Blume–Capel model on the pyrochlore lattice, with J₁, J₂, h and D

The infinite pyrochlore lattice has sites (0,0,0), (1,1,0), (1,0,1), (0,1,1), repeated with periods (2,2,0), (2,0,2) and (0,2,2), with metric R² = x² + y² + z². Each site has a spin S = 0 or ±1, and H = Σ J SᵢSⱼ + Σ D Sᵢ² − Σ h Sᵢ, counting each pair once, with couplings labelled by symmetry class.

class | R² | example | pairs per site
1 | 2 | (0,0,0) to (1,1,0) | 3
2 | 6 | (0,0,0) to (2,−1,1) | 6

Bound the ground-state energy per site, E₀, for (J₁, J₂, h, D) = (6, −1, 27, 9), (3, −1, 6, 4) and (4, 4, 61, 14).

With spatial averages M = ⟨S⟩, Q = ⟨S²⟩ and C = ⟨SᵢSⱼ⟩, the energy per site is E = 3J₁C₁ + 6J₂C₂ − hM + DQ. An inequality that holds in every state of a small cluster can be averaged over all the cluster's symmetry images. That makes it a linear constraint on these moments in any configuration, periodic or not. Below, a, b, c, … are the values on a cluster's sites, in order, and brackets give the classes of their pairs. Each step adds a constraint that the last optimum violates, and minimizes E again. The steps were picked from a wider search, with the final certificate known.

For (6, −1, 27, 9), E = −27M + 9Q + 18C₁ − 6C₂. Term by term, E ≥ −51 at the moments (M, Q, C₁, C₂) = (1, 0, −1, 1).
On the site a (0,0,0), the integer N = a has ⟨N⟩ = M and ⟨N²⟩ = Q, so N(N−1) ≥ 0 gives L₁ = −M + Q ≥ 0. It was −1 at the last optimum; now linear programming gives E ≥ −42 at (1, 1, −1, 1).
On (0,0,0), (1,1,0) [in class 1], (a+b)(a+b−1) ≥ 0 gives L₂ = −M + Q + C₁ ≥ 0. It was −1; now E ≥ −24 at (1, 1, 0, 1).
On the sites of L₂, (a+b−1)(a+b−2) ≥ 0 gives L₃ = 1 − 3M + Q + C₁ ≥ 0. It was −1; now E ≥ −39/2 at (1/2, 1, −1/2, 1).
On the sites of L₂, −a − b + ab ≥ −1 in all 3² states, so L₄ = 1 − 2M + C₁ ≥ 0. It was −1/2; now E ≥ −15 at (1/2, 1/2, 0, 1).
On the triangle a (0,0,0), b (1,1,0), c (2,−1,1) [ab in class 1; ac, bc in 2], (a+b−c)(a+b−c−1) ≥ 0 gives L₅ = −M + 3Q + 2C₁ − 4C₂ ≥ 0. It was −3; now E ≥ −21/2 at (1/2, 1/2, 0, 1/4).
On (0,0,0), (1,1,0), (1,0,1) [all pairs in class 1], (a+b+c−1)(a+b+c−2) ≥ 0 gives L₆ = 2 − 9M + 3Q + 6C₁ ≥ 0. It was −1; now E ≥ −9 at (2/3, 2/3, 1/3, 1/2).
On the regular tetrahedron a (0,0,0), b (1,1,0), c (1,0,1), d (0,1,1) [all pairs in class 1], N = a+b+c+d has ⟨N⟩ = 4M and ⟨N²⟩ = 4Q + 12C₁, so (N−2)(N−3) ≥ 0 gives L₇ = 3 − 10M + 2Q + 6C₁ ≥ 0. It was −1/3; now E ≥ −33/4 at (3/4, 3/4, 1/2, 5/8).
The certificate is E + 33/4 = (3/2)L₄ + (3/2)L₅ + (9/4)L₇, in which no term is negative. From above, a search of periodic cells suggests S = 0 at (0,0,0), (2,3,1), (3,1,2), (1,2,3); otherwise S = +1, with periods (4,0,0), (0,4,0), (0,0,4) (16-site cell). Per cell SᵢSⱼ sums to 24 over 48 and 60 over 96 pairs, which matches the optimum, so E₀ = −33/4.
Relative to the ordering energy (a uniformly random configuration’s energy minus this one’s), 6 + 33/4 = 57/4, the gap went 300%, 237%, 111%, 79%, 47%, 16%, 5.3%, 0, and dropping one constraint reopens it to 1.3% (L₄), 26% (L₅) or 5.3% (L₇). For general couplings the multipliers are (h + D − 6J₁)/2 on L₁, (3h − 12J₁ − 21J₂ − 3D)/2 on L₄, −3J₂/2 on L₅ and (6J₁ + 9J₂ − h + D)/4 on L₇. Varying h alone, the proof holds for 27 ≤ h ≤ 36. Above 36 the structure is beaten by S = +1 everywhere, with moments (1, 1, 1, 1).

For (3, −1, 6, 4), E = −6M + 4Q + 9C₁ − 6C₂. With L₁ to L₇, E ≥ −6 at (−1/9, 1, −1, 5/18).
On the sites of L₇, N = a+b+c+d has ⟨N⟩ = 4M and ⟨N²⟩ = 4Q + 12C₁, so (N−1)(N−2) ≥ 0 gives L₈ = 1 − 6M + 2Q + 6C₁ ≥ 0. It was −7/3; now E ≥ −17/4 at (−1/2, 1, −1, 3/8).
On the regular tetrahedron a (0,0,0), b (1,1,0), c (1,0,1), d (0,1,1), add these lines, whose means follow the arrows:
  −(a + b + c + d) → −4M
  ab + ac + ad + bc + bd + cd → 6C₁
Over 3⁴ states the least sum is −2, so L₉ = 1 − 2M + 3C₁ ≥ 0. It was −1; now E ≥ −11/4 at (1/2, 1, 0, 5/8).
On a (1,1,0), b (2,2,0), c (1,0,1), d (0,1,1), e (2,3,1), f (2,0,2), g (2,1,3) [ab, ac, ad, be, cd, cf, fg in 1; ae, af, bc, bd, cg, df in 2; bf, de, dg, eg in a further class 3, with R² = 8; ag, bg, ce, ef in a further class 4, with R² = 10], N = b+e+f+g−a−c−d has ⟨N⟩ = M and ⟨N²⟩ = 7Q + 6C₁ − 12C₂, so N(N−1) ≥ 0 gives L₁₀ = −M + 7Q + 6C₁ − 12C₂ ≥ 0. It was −1; now E ≥ −9/4 at (1/2, 1, 0, 13/24).
On a (2,1,−1), b (1,2,−1), c (0,0,0), d (1,1,0), e (2,2,0), f (1,0,1), g (0,1,1), add:
  −2d − 3(a + b + c + e + f + g) → −20M
  2(a² + b² + c² + e² + f² + g²) → 12Q
  4(ab + ae + be + cf + cg + fg) + ad + bd + cd + de + df + dg → 30C₁
  −4(ac + af + bc + bg + ef + eg) → −24C₂
Over 3⁷ states the least sum is −10, so L₁₁ = 5 − 10M + 6Q + 15C₁ − 12C₂ ≥ 0. It was −1/2; now E ≥ −17/8 at (3/8, 7/8, −1/12, 7/16).
The certificate is E + 17/8 = (3/8)L₈ + (1/2)L₉ + (1/4)L₁₀ + (1/4)L₁₁. Take S = −1 at (0,0,0), (3,2,1), (1,3,2), (2,1,3); otherwise S = +1, with periods (4,0,0), (0,4,0), (0,0,4) (16-site cell). Per cell SᵢSⱼ sums to 0 over 48 and 48 over 96 pairs, and the moments are (1/2, 1, 0, 1/2), so −17/8 ≤ E₀ ≤ −2. The gap, (1/4)·(1/2) = 1/8, comes from L₁₀ = 1/2. The search did not close it.
Relative to the ordering energy, 8/3 + 2 = 14/3, the gap went 86%, 48%, 16%, 5.4%, 2.7%, and dropping one constraint widens it to 5.4% (L₈), 13% (L₉), 8.0% (L₁₀) or 5.4% (L₁₁). The simpler choice of S = +1 where 2x + y ≡ 0, 1 mod 4; otherwise S = 0 (8-site cell) has moments (1/2, 1/2, 1/6, 1/3), so the certificate's nonzero terms are L₉ = 1/2 and L₁₁ = 3/2, and it lies (1/2)·(1/2) + (1/4)·(3/2) = 5/8 above the lower bound.

For (4, 4, 61, 14), E = −61M + 14Q + 12C₁ + 24C₂. With L₁ to L₁₁, E ≥ −59 at (1, 1, 1, −1).
On (0,0,0), (2,−1,1) [in class 2], (a+b−1)(a+b−2) ≥ 0 gives L₁₂ = 1 − 3M + Q + C₂ ≥ 0. It was −2; now E ≥ −95/3 at (1/3, 1, −1/9, −1).
On the sites of L₁₂, (a+b)(a+b−1) ≥ 0 gives L₁₃ = −M + Q + C₂ ≥ 0. It was −1/3; now E ≥ −57/2 at (1/2, 1, 0, −1/2).
On (2,2,0), (1,0,1), (3,1,2) [all pairs in class 2], (a+b+c−1)(a+b+c−2) ≥ 0 gives L₁₄ = 2 − 9M + 3Q + 6C₂ ≥ 0. It was −5/2; now E ≥ −153/8 at (17/24, 19/24, 5/12, 1/3).
On a cluster of 9 sites, optimized weights (not listed), checked on all 3⁹ states, give L₁₅ = 19 − 61M + 12Q + 15C₁ + 21C₂ ≥ 0. It was −35/24; now E ≥ −18 at (2/3, 2/3, 4/9, 1/3).
The certificate is E + 18 = (1/2)L₁ + (3/5)L₁₂ + (11/10)L₁₄ + (4/5)L₁₅. Take S = 0 where z ≡ 0 mod 3; otherwise S = +1 (12-site cell). Per cell SᵢSⱼ sums to 16 over 36 and 24 over 72 pairs, which matches the optimum, so E₀ = −18.
Relative to the ordering energy, 28/3 + 18 = 82/3, the gap went 150%, 50%, 38%, 4.1%, 0, and dropping one constraint reopens it to 0.20% (L₁), 0.65% (L₁₂), 9.1% (L₁₄) or 4.1% (L₁₅). As C₁ = 4/9 + (5/6)L₁ − (28/15)L₁₂ + (7/90)L₁₄ + (1/15)L₁₅, any configuration within ε of E₀ has 4/9 − (28/9)ε ≤ C₁ ≤ 4/9 + (5/3)ε.

The searches whose results were kept took 1 s.